Barta's bound for the Heisenberg model on a 14-site fragment of the square lattice

For 14 spins 1/2, H = Σ Sᵢ·Sⱼ over 19 bonds: the path 1–2–…–6, the path 7–8–…–12, 1–7, 2–8, 3–9, 4–10, 5–11, 6–12, 9–13, 10–14, 13–14. Bound the lowest energy E with total Sᶻ = 0, and the step from E to the lowest energy with Sᶻ = 1.

Bounds are rounded outwards (lower ones down, upper ones up) unless marked “about”. Errors and the step's range come from the printed bounds.

Rotating the sublattice {1,3,5,8,10,12,13} by π about z (Marshall) makes every exchange element −1/2, so E ≥ min Hψ/ψ for any ψ > 0 on the 3432 configurations with 7 spins down. By Lieb–Mattis the ground state has spin (7 − 7)/2 = 0, so E is its energy. If a counts antiparallel bonds, ψ = 1 has Hψ/ψ = 4.75 − a. As a is at most 19 and averages 19×2×7×7/(14×13) = 133/13, −14.25 ≤ E ≤ −5.480.

Take ψ = tᵃ with t = 1.29. Exchanging an antiparallel bond's spins adds −½t^(the change in a) to the diagonal energy. The worst configuration at each a:
a | configurations | down spins of the worst | Hψ/ψ
19 | 2 | {1,3,5,8,10,12,13} | −4.75 − ½(3t⁻² + 4t⁻³ + 7t⁻⁴ + 4t⁻⁵ + t⁻⁶) ≥ −8.516
17 | 10 | {1,3,6,8,10,11,13} | −3.75 − ½(1 + 3t⁻¹ + 5t⁻² + 2t⁻³ + 4t⁻⁴ + 2t⁻⁵) ≥ −8.384
16 | 12 | {1,3,4,6,8,11,13} | −3.25 − ½(t + 1 + 2t⁻¹ + 5t⁻² + 5t⁻³ + 2t⁻⁴) ≥ −8.199
15 | 56 | {2,4,6,7,10,11,13} | −2.75 − ½(t² + 3 + 2t⁻¹ + 7t⁻² + 2t⁻³) ≥ −8.427
14 | 128 | {1,3,4,5,8,12,13} | −2.25 − ½(t⁵ + 2 + 3t⁻¹ + 4t⁻² + 3t⁻³ + t⁻⁴) ≥ −8.281
13 | 242 | {1,3,5,8,9,12,13} | −1.75 − ½(t⁶ + t² + 1 + 2t⁻¹ + 6t⁻² + 2t⁻³) ≥ −8.430
12 | 412 | {1,6,8,9,10,11,13} | −1.25 − ½(t⁵ + t³ + 4 + 4t⁻¹ + 2t⁻²) ≥ −8.261
11 | 620 | {1,3,5,6,8,9,13} | −0.75 − ½(t⁶ + 3t² + 2 + t⁻¹ + 3t⁻² + t⁻³) ≥ −8.073
10 | 696 | {2…7,13} | −0.25 − ½(t⁵ + t⁴ + t³ + t² + 3 + 2t⁻¹ + t⁻²) ≥ −7.902
9 | 614 | {3,5…9,13} | 0.25 − ½(t⁶ + 5t² + 3) ≥ −7.715
8 | 364 | {1…6,13} | 0.75 − ½(t⁵ + 2t⁴ + t³ + 2t² + 2) ≥ −7.543
7 | 160 | {2,3,6,8,9,12,13} | 1.25 − ½(t⁶ + t⁴ + 4t³ + t²) ≥ −7.565
6 | 80 | {1…7} | 1.75 − ½(2t⁵ + t⁴ + 2t² + t) ≥ −5.517
5 | 30 | {1…5,7,8} | 2.25 − ½(t⁵ + 2t³ + t² + t) ≥ −3.160
4 | 4 | {1,2,3,4,7,8,9} | 2.75 − ½(3t² + t) ≥ −0.392
3 | 2 | {1,2,3,7,8,9,13} | 3.25 − ½(t⁶ + t⁴ + t²) ≥ −1.271
So E ≥ −8.516. Raising t worsens the row a = 13, and lowering it a = 19. Numerically, those values of a hold 14% and 12% of the true state's weight.

For comparison, H is the sum of the stars of 2, 3 and 4 bonds around {1,3,5,8,10,12,13}, with the minima −(2 + 2)/4, −(3 + 2)/4 and −(4 + 2)/4, so E ≥ −3×1 − 3×1.25 − 1.5 = −8.25.

The eigenvector certifies −7.67919 ≤ E ≤ −7.67918. Barta's and Rayleigh's bounds, each optimized, with parameters counted after symmetry and errors relative to that upper end:
  tᵃ (1 parameter): −8.467 (10%) and −7.234 (5.8%)
  a factor per bond (11 parameters): −8.175 (6.5%) and −7.379 (3.9%)
  + pairs at distance 2 (23 parameters, 0.2 s): −8.005 (4.2%) and −7.618 (0.80%)
  + all pairs (42 parameters, 0.5 s): −7.885 (2.7%) and −7.667 (0.16%)
Rayleigh's best t is about 1.460, and at its unrounded value Barta's bound is about −13.2.

With 6 spins down, such functions give [−7.394, −7.069]. So by them alone the singlet–triplet gap lies between −7.394 + 7.667 = 0.273 and −7.069 + 7.885 = 0.816. That sector's eigenvector certifies [−7.09530, −7.09529], and the two eigenvectors narrow the difference to [0.58388, 0.5839].